Order of two Bloch levels at M in a hexagonal lattice with space group P6₃mc

A particle in the infinite continuum has H = −∇² + V, with

V = 0.3 C₁ − 0.4 C₂ − 0.3 C₃
C₁ = cos x + cos y + cos(x − y)
C₂ = sin 2z
C₃ = [sin x − sin y − sin(x − y)] cos z

The coordinates are the phases bᵢ·r of the cell's reciprocal basis, so ∇² = ∂x² + ∂x∂y + ∂y² + 0.25∂z², with energies in units of ħ²b₁²/2m. Reciprocal vectors G = (h, j, l) have integer entries, and |G|² = h² + hj + j² + 0.25l².

At Bloch vector k = (1/2, 0, 0), sector A is even under (x, y, z) → (−x, −x + y, z + π) and (−x, −y, z + π). Sector B is even under (x, x − y, z), and odd under (−x, −x + y, z + π). Bound their lowest levels, E_A and E_B, and Δ = E_B − E_A.

Bounds are rounded outwards (lower ones down, upper ones up), and each term in a sum's upper bound is rounded up. Percentages, and bounds on Δ for this V, come from the printed numbers.

Term by term V ≥ −(0.3×3 + 0.4×1 + 0.3×3) = −2.2, and subdividing the cell proves V ≥ v = −1.48.

Sector A has symmetrized waves of kinetic energy 0.25, 0.5, 0.5, …, of which eight are needed.

function | kinetic energy t | mean square
f₁ = cos(x/2) | 0.25 | 1/2
f₂ = sin(x/2) cos z | 0.5 | 1/4
f₃ = cos(x/2 − y) | 0.75 | 1/2
f₄ = cos(x/2) sin 2z | 1.25 | 1/4
f₅ = cos(3x/2 − y) + cos(x/2 + y) | 1.75 | 1
f₆ = sin(3x/2 − y) cos z + sin(x/2 + y) cos z | 2 | 1/2
f₇ = cos(3x/2) | 2.25 | 1/2
f₈ = sin(3x/2) cos z | 2.5 | 1/4

C₁f₁ = (1/2) f₁ + f₃ + (1/2) f₅ + (1/2) f₇
C₂f₁ = f₄
C₃f₁ = (1/2) f₂ − (1/2) f₆ + (1/2) f₈
Vf₁ = 0.15 f₁ − 0.15 f₂ + 0.3 f₃ − 0.4 f₄ + 0.15 f₅ + 0.15 f₆ + 0.15 f₇ − 0.15 f₈

So f₁ has energy θ = 0.25 + 0.15 = 0.4, and squared couplings (after normalization) w₂ = 0.15²/2 = 0.01125, w₃ = 0.3² = 0.09, w₄ = 0.4²/2 = 0.08, w₅ = 0.15²×2 = 0.045, w₆ = 0.15² = 0.0225, w₇ = 0.15² = 0.0225 and w₈ = 0.15²/2 = 0.01125. W = V − v is nonnegative with mean 1.63 in f₁, so Cauchy–Schwarz gives W ≥ |Wf₁⟩⟨Wf₁|/⟨f₁, Wf₁⟩ (Aronszajn). This rank-one term lifts the lowest level of −∇² + v from −1.23 to at least E, for any E between that and the next level, −0.98, at which Σ w/(t + v − E) ≤ 1.63²/(E + 1.23) − 1.63. At E = −0.99 the left side is 0.01125/0.01 + 0.09/0.26 + 0.08/0.76 + 0.045/1.26 + 0.0225/1.51 + 0.0225/1.76 + 0.01125/2.01 ≤ 1.125 + 0.347 + 0.106 + 0.036 + 0.015 + 0.013 + 0.006 = 1.648 and the right is at least 9.44, so E_A ≥ −0.99. V averages 0 in f₃, so f₁ + u f₃ has energy (0.4 + 0.6 u + 0.75 u²)/(1 + u²), and u = −0.57 gives E_A ≤ 0.23.

Sector B starts at t = 0.25, 0.5, 0.5, …, of which eight are needed.

function | t | mean square
g₁ = sin(x/2) | 0.25 | 1/2
g₂ = cos(x/2) cos z | 0.5 | 1/4
g₃ = cos(x/2 − y) cos z | 1 | 1/4
g₄ = sin(x/2) sin 2z | 1.25 | 1/4
g₅ = sin(3x/2 − y) + sin(x/2 + y) | 1.75 | 1
g₆ = cos(3x/2 − y) cos z + cos(x/2 + y) cos z | 2 | 1/2
g₇ = sin(3x/2) | 2.25 | 1/2
g₈ = cos(3x/2) cos z | 2.5 | 1/4

C₁g₁ = −(1/2) g₁ + (1/2) g₅ + (1/2) g₇
C₂g₁ = g₄
C₃g₁ = (1/2) g₂ − g₃ + (1/2) g₆ − (1/2) g₈
Vg₁ = −0.15 g₁ − 0.15 g₂ + 0.3 g₃ − 0.4 g₄ + 0.15 g₅ − 0.15 g₆ + 0.15 g₇ + 0.15 g₈

Here θ = 0.25 − 0.15 = 0.1, and w₂ = 0.15²/2 = 0.01125, w₃ = 0.3²/2 = 0.045, w₄ = 0.4²/2 = 0.08, w₅ = 0.15²×2 = 0.045, w₆ = 0.15² = 0.0225, w₇ = 0.15² = 0.0225 and w₈ = 0.15²/2 = 0.01125. Now W has mean 1.33, and E = −0.99 lies between −1.23 and −0.98. The sum is 0.01125/0.01 + 0.045/0.51 + 0.08/0.76 + 0.045/1.26 + 0.0225/1.51 + 0.0225/1.76 + 0.01125/2.01 ≤ 1.125 + 0.089 + 0.106 + 0.036 + 0.015 + 0.013 + 0.006 = 1.390, against 1.33²/0.24 − 1.33 ≥ 6.04, so E_B ≥ −0.99. V averages −0.15 in g₄, so g₁ + u g₄ has energy (0.1 − 0.4 u + 0.55 u²)/(1 + 0.5 u²), and u = 0.37 gives E_B ≤ 0.03.

So far −1.22 ≤ Δ ≤ 1.02, which leaves the order open. Now let P project on a sector's n functions of least kinetic energy, listed above or not. Ritz's upper bound ignores the rest. Schur's lower bound keeps the couplings to them, but lowers V to −1.48 among them. Aronszajn's lowers W = V + 1.48 ≥ 0 to WP(PWP)⁻¹PW, and also bounds the second level, which Temple's inequality needs.

sector | n | Ritz (upper) | Schur | Aronszajn | Temple | (upper − best lower)/splitting | time
A | 1 | 0.40 | −1.00 | −0.99 | no bound | 3533% | 5 ms
A | 3 | 0.13 | −0.88 | −0.77 | no bound | 2288% | 5 ms
A | 9 | −0.03 | −0.23 | −0.20 | −1.01 | 432% | 5 ms
A | 21 | −0.1174 | −0.1275 | −0.1265 | −0.1926 | 23% | 4 ms
A | 50 | −0.12409 | −0.12425 | −0.12425 | −0.12664 | 0.41% | 7 ms
A | 111 | −0.12421945 | −0.12421977 | −0.12421976 | −0.12422916 | 0.00079% | 20 ms
B | 1 | 0.10 | −1.00 | −0.99 | no bound | 2771% | 4 ms
B | 3 | 0.08 | −0.68 | −0.57 | no bound | 1652% | 4 ms
B | 7 | −0.08 | −0.29 | −0.26 | −0.68 | 458% | 5 ms
B | 17 | −0.152 | −0.171 | −0.169 | −0.235 | 43% | 6 ms
B | 40 | −0.16325 | −0.16364 | −0.16362 | −0.16738 | 0.94% | 9 ms
B | 89 | −0.1635560 | −0.1635584 | −0.1635583 | −0.1636020 | 0.0058% | 22 ms
B | 201 | −0.16355803 | −0.16355804 | −0.16355804 | −0.16355805 | 2.5×10⁻⁵% | 89 ms

Hence −0.03933859 ≤ Δ ≤ −0.03933827, and B is lower. Among all the levels at this k (uncertified), E_A is band 2 and E_B is band 1.

First-order perturbation theory gives Δ = −0.3. Second order gives 0.4 − 0.01125/0.25 − 0.09/0.5 − 0.08/1 − 0.045/1.5 − 0.0225/1.75 − 0.0225/2 − 0.01125/2.25 ≈ 0.0359 for A, which is provably too high, by about 407% of |Δ|. For B it gives 0.1 − 0.01125/0.25 − 0.045/0.75 − 0.08/1 − 0.045/1.5 − 0.0225/1.75 − 0.0225/2 − 0.01125/2.25 ≈ −0.1441, which is provably too high, by about 49% of |Δ|.

With λV in place of V, the two unrounded second-order sums predict Δ ≈ −0.3 λ + 0.12 λ².

λ | predicted | certified Δ
−1 | 0.420 | [0.106, 0.107]
0.25 | −0.0675 | [−0.0636, −0.0635]
0.5 | −0.120 | [−0.0802, −0.0801]
1 | −0.180 | [−0.0394, −0.0393]
2 | −0.120 | [−0.00706, −0.00705]
4 | 0.720 | [−0.000430, −0.000429]